The one-electron bond of charges 0.5 and 0.45, over all distances

In atomic units and in the continuum, h = −∇²/2 − 0.5/r₁ − 0.45/r₂ has the ground-state energy ε when its centres are fixed R apart. Bound E, the least value of ε + 0.225/R.

Final and intermediate bounds are rounded outwards (lower ones down, upper ones up), with their coefficients and those of P rounded in the safe direction. The gap comes from the printed bounds.

1. Local energies at a few distances. Put ξ = (r₁ + r₂)/R, η = (r₂ − r₁)/R, x = (1 − η)/2 and ψ = (ξ + c)^σ·e^(βη − pξ)P(x), with σ = 0.95R/(2p) − 1. Then hψ/ψ + 2p²/R² = (GP/P − f)/(2r₁r₂), where y = 1/(ξ + c),
f = σ[2pc + σ + 1 − 2(p(c² − 1) + cσ)y + (σ − 1)(c² − 1)y²] and GP = x(1 − x)(4(p² − β²)P + 4βP′ − P″) + (1 − 2x)((2β − 0.05R)P − P′).
By Barta's inequality, P > 0 and GP ≥ P·max f prove that h is at least −2p²/R². P comes from the power series, and a polynomial is nonnegative on [0, 1] if its coefficients' running sums are.
R = 1.2, p = 0.528: σ = 1.14/1.056 − 1 ≈ 0.079545, and c = 0.95 gives f ≤ 0.1657 − 0.0038y + 0.0072y² ≤ 0.1657 for 0 < y ≤ 1/1.95. With β = 0.1, P = 1 − 0.03x + 0.18x² + 0.01x³ has GP − 0.1657P = 0.0043 + 0.003907x + 0.04238392x² + 0.16312156x³ − 0.19757312x⁴ − 0.01075136x⁵ ≥ 0. So R²ε ≥ −0.557568.
R = 1.6, p = 0.676: σ = 1.52/1.352 − 1 ≈ 0.12426, and c = 0.93 gives f ≤ 0.2960 − 0.0060y + 0.0148y² ≤ 0.2969 for 0 < y ≤ 1/1.93. With β = 0.1, P = 1 − 0.1769x + 0.2886x² − 0.0089x³ + 0.026x⁴ has GP − 0.2969P = 0.00023761x + 0.0005584424x² + 0.000219722x³ + 0.03791516x⁴ + 0.0145578496x⁵ − 0.046485504x⁶ ≥ 0. So R²ε ≥ −0.913952.
R = 2.1, p = 0.855: σ = 1.995/1.71 − 1 ≈ 0.16667, and c = 0.925 gives f ≤ 0.4581 − 0.0102y + 0.0201y² ≤ 0.4583 for 0 < y ≤ 1/1.925. With β = 0.2, P = 1 − 0.164x + 0.435x² + 0.027x³ + 0.068x⁴ has GP − 0.4583P = 0.0007 + 0.0016812x + 0.0025121x² − 0.0005632x³ + 0.3580128x⁴ − 0.1443919x⁵ − 0.1879588x⁶ ≥ 0. So R²ε ≥ −1.46205.
R = 2.8, p = 1.09: σ = 2.66/2.18 − 1 ≈ 0.22018, and c = 0.9 gives f ≤ 0.701 + 0.004y + 0.033y² ≤ 0.713 for 0 < y ≤ 1/1.9. With β = 0.2, P = 1 − 0.46x + 0.74x² − 0.09x³ + 0.17x⁴ has GP − 0.713P = 0.007 + 0.03278x + 0.001076x² − 0.03315x³ + 0.318098x⁴ + 0.561624x⁵ − 0.780708x⁶ ≥ 0. So R²ε ≥ −2.3762.
R = 3.8, p = 1.38: σ = 3.61/2.76 − 1 ≈ 0.30797, and c = 0.9 gives f ≤ 1.168 − 0.009y + 0.041y² ≤ 1.175 for 0 < y ≤ 1/1.9. With β = 0.3, P = 1 − 0.77x + 1.14x² − 0.29x³ + 0.37x⁴ − 0.01x⁵ + 0.06x⁶ has GP − 1.175P = 0.005 + 0.00265x + 0.023348x² − 0.030934x³ + 0.046382x⁴ + 0.198266x⁵ + 0.216412x⁶ + 0.026832x⁷ − 0.435456x⁸ ≥ 0. So R²ε ≥ −3.8088.
R = 5.2, p = 1.77: σ = 4.94/3.54 − 1 ≈ 0.39548, and c = 0.9 gives f ≤ 1.812 − 0.015y + 0.046y² ≤ 1.817 for 0 < y ≤ 1/1.9. With β = 0.6, P = 1 − 0.88x + 1.52x² − 0.22x³ + 0.77x⁴ + 0.19x⁵ + 0.28x⁶ + 0.13x⁷ has GP − 1.817P = 0.003 + 0.03136x − 0.022848x² + 0.11518x³ + 0.064926x⁴ − 0.125546x⁵ + 0.106112x⁶ + 5.789834x⁷ − 4.09214x⁸ − 1.441908x⁹ ≥ 0. So R²ε ≥ −6.2658.

2. Between them. R²ε is concave, since in units of R the operator R²h is linear in R. So it lies above its chords, and for U = ε + 0.225/R:
R ≤ 1.0: the united atom gives R²ε ≥ −0.45125R², and U ≥ −0.2263.
1.0 to 1.2: R²ε ≥ 0.0803 − 0.5316R, so U ≥ 0.0803/R² − 0.3066/R ≥ −0.2263, with the minimum at R = 1.0.
1.2 to 1.6: R²ε ≥ 0.5116 − 0.8910R, so U ≥ 0.5116/R² − 0.666/R ≥ −0.2168, with the minimum at R ≈ 1.54.
1.6 to 2.1: R²ε ≥ 0.8399 − 1.0962R, so U ≥ 0.8399/R² − 0.8712/R ≥ −0.2260, with the minimum at R ≈ 1.93.
2.1 to 2.8: R²ε ≥ 1.2805 − 1.3060R, so U ≥ 1.2805/R² − 1.081/R ≥ −0.2282, with the minimum at R ≈ 2.37.
2.8 to 3.8: R²ε ≥ 1.6350 − 1.4326R, so U ≥ 1.6350/R² − 1.2076/R ≥ −0.2228, with the minimum at R = 2.8.
3.8 to 5.2: R²ε ≥ 2.8602 − 1.755R, so U ≥ 2.8602/R² − 1.53/R ≥ −0.2046, with the minimum at R = 3.8.
R ≥ 5.2: ε rises with R (Lieb and Simon), so U ≥ −6.2658/5.2² ≥ −0.2318.
The least of these gives E ≥ −0.2318.

3. A trial state at R = 2.1. Take e^(−0.8ξ)Y with Y = 1 + 0.06η + 0.1η². The volume element is (ξ² − η²)dξ dη. So for charges Z₁ and Z₂ and a decay rate w in ξ, ⟨h⟩ = 2⟨w²(ξ² − 1) + (1 − η²)Y′²/Y² − R(Z₁ + Z₂)ξ − R(Z₁ − Z₂)η⟩/(R²⟨ξ² − η²⟩), with separate averages over ξ and η. The weight e^(−1.6ξ) on ξ > 1 gives ⟨ξ⟩ = 13/8 and ⟨ξ²⟩ = 97/32. Also
Y² = 1 + 0.12η + 0.2036η² + 0.012η³ + 0.01η⁴ and (1 − η²)Y′² = 0.0036 + 0.024η + 0.0364η² − 0.024η³ − 0.04η⁴.
The weight Y² has mean 2006/1875 on |η| < 1, and gives ⟨η⟩ = 159/4012, ⟨η²⟩ = 24641/70210 and ⟨(1 − η²)Y′²/Y²⟩ = 29/4012. So
⟨h⟩ ≈ 2(0.8²·2.0313 + 0.0072283 − 1.995·1.625 − 0.105·0.039631)/(2.1²(3.0313 − 0.35096)), and ⟨h⟩ ≤ −0.3280. Hence E ≤ −0.3280 + 0.225/2.1 = −773/3500 ≤ −0.2208.

Result: −0.2318 ≤ E ≤ −0.2208. The gap is 11.5% of the trial state's bond energy, 0.0958. Numerical separation gives −0.2211 (uncertified), 0.0107 above the lower bound and 0.0003 below the upper. Against the separated limit −0.125, the bond is worth between 0.0958 and 0.1068. The weakest stretch starts at R = 5.2.